A donor with three different masses

The masses along x, y and z are 1, 1.25 and 4. In effective atomic units H = ½p_x² + 0.4p_y² + 0.125p_z² − 1/r. Enclose E, the second level with odd parity under x → −x, odd parity under y → −y and even parity under z → −z, in the 3D continuum.

Bounds are rounded outwards (lower ones down, upper ones up). Gaps and percentages come from the printed numbers.

Lowering every inverse mass to 0.25 leaves a Coulomb level with n = 4, so E ≥ −1/(2·0.25·4²) ≥ −0.12500.

To prove E ≥ ε, show that H − ε has at most one negative eigenvalue. For a share t of the kinetic energy, write H − ε = [t(p² + λ²)/2 − 1/r] + W. The bracket is diagonal in the Sturmians, which are Coulomb functions with the common exponent λ and ⟨1/r⟩ = 1. Its entries are tλn − 1, with n = radial nodes + ℓ + 1, so only the first few are negative. W is a sum of squares ‖Xψ‖². Projecting each Xψ on a few Sturmians can only lower it, and leaves a finite matrix (Bazley–Fox).

Take t = 0.25, λ = 0.68 and ε = −0.05781, so that W = 0.375p_x² + 0.275p_y² + 0.00001. Drop the last term, which is positive. Let c₁ to c₅ be ψ's coefficients on (nℓ, abs(m)) = (3d, 2), (4d, 2), (5d, 2), (5g, 4), (5g, 2). The bracket is nonnegative on all others, and on these it gives
  −0.49c₁² − 0.32c₂² − 0.15c₃² − 0.15c₄² − 0.15c₅².
Projected on n ≤ 4, the term in p_x² adds
  0.30600(c₁ + (√6/12)c₂ − (√21/42)c₃ − (5/8)c₄ + (5√7/56)c₅)²
  + 0.19125(c₂ + (√14/7)c₃ + (√6/12)c₄ − (√42/84)c₅)²
  + 0.12750(c₃)²
  + 0.12750(c₄)²
  + 0.12750(c₅)².
The term in p_y² adds
  0.22440(c₁ + (√6/12)c₂ − (√21/42)c₃ + (5/8)c₄ + (5√7/56)c₅)²
  + 0.14025(c₂ + (√14/7)c₃ − (√6/12)c₄ − (√42/84)c₅)²
  + 0.093500(c₃)²
  + 0.093500(c₄)²
  + 0.093500(c₅)².
The sum has the diagonal 0.0404, 0.0336, 0.172, 0.292, 0.103. Eliminating c₅ down to c₁ gives the pivots 0.103, 0.290, 0.165, −0.133, 0.011. With only one negative pivot, E ≥ −0.05781.

Now every square is projected on n ≤ N + 1 and ℓ ≤ max ℓ + 1. The upper bound is Rayleigh–Ritz's on n ≤ N, with its own λ, and both are checked in interval arithmetic.
N | max ℓ | functions | λ | t | lower | upper | gap/binding | seconds, given λ
4 | 3 | 2 | 0.65 | 0.24 | −0.055 | −0.0386 | 0.39 | 0.03
5 | 4 | 5 | 0.6 | 0.25 | −0.0463 | −0.0396 | 0.16 | 0.03
7 | 6 | 14 | 0.6 | 0.23 | −0.04271 | −0.04166 | 0.025 | 0.03
9 | 8 | 30 | 0.6 | 0.23 | −0.042162 | −0.042048 | 0.0027 | 0.04
12 | 11 | 70 | 0.6 | 0.23 | −0.0421116 | −0.0421038 | 1.9e-4 | 0.05
16 | 12 | 154 | 0.6 | 0.23 | −0.04210899 | −0.04210839 | 1.4e-5 | 0.08
22 | 14 | 336 | 0.8 | 0.13 | −0.042108757 | −0.042108704 | 1.3e-6 | 0.2
30 | 17 | 672 | 0.8 | 0.13 | −0.0421087378 | −0.0421087332 | 1.1e-7 | 0.7
The binding energy obeys 0.0421087332 ≤ −E ≤ 0.0421087378, and relative gaps use its lower end. The earlier lower bounds fall short of the best upper one by 197% (heaviest mass) and 37% (the worked projection).

At N = 16 and ε = −0.04210899, W = 0.385p_x² + 0.285p_y² + 0.01p_z² + 0.00070899. Without the term in p_x², the bound is −0.077; without p_y², the bound is −0.069; without p_z², the bound is −0.04273.

Keeping only the lowest angular momenta, at N = 16 and the same λ, with t searched afresh:
max ℓ | its weight in ψ at N = 30 (uncertified) | lower | upper
2 | 0.8413 | −0.056 | −0.0387
4 | 0.1291 | −0.0438 | −0.04114
6 | 0.0259 | −0.04228 | −0.04191
8 | 0.0033 | −0.042125 | −0.042081
10 | 3.4e-4 | −0.0421104 | −0.0421056

The best Ritz function's moments (uncertified) are ⟨1/r⟩ ≈ 0.0842, ⟨x²⟩ ≈ 114, ⟨y²⟩ ≈ 104, ⟨z²⟩ ≈ 40.6, ⟨p_x²⟩ ≈ 0.0361, ⟨p_y²⟩ ≈ 0.0422 and ⟨p_z²⟩ ≈ 0.0575.

Other levels, bounded the same way:
sector | level | lower | upper | level − E ≥ | ≤
even in x, even in y, even in z | 1 | −0.812996 | −0.812908 | −0.770888 | −0.770799
even in x, even in y, odd in z | 1 | −0.279484 | −0.279479 | −0.237376 | −0.237370
even in x, odd in y, even in z | 1 | −0.180998 | −0.180996 | −0.138890 | −0.138887
odd in x, odd in y, even in z | 1 | −0.071774 | −0.071773 | −0.029666 | −0.029664

Varying the mass along z:
mass along z | binding at least | at most
1.2 | 0.035262 | 0.035263
2.8 | 0.039765 | 0.039766
4 | 0.042108 | 0.042109
5.6 | 0.044740 | 0.044742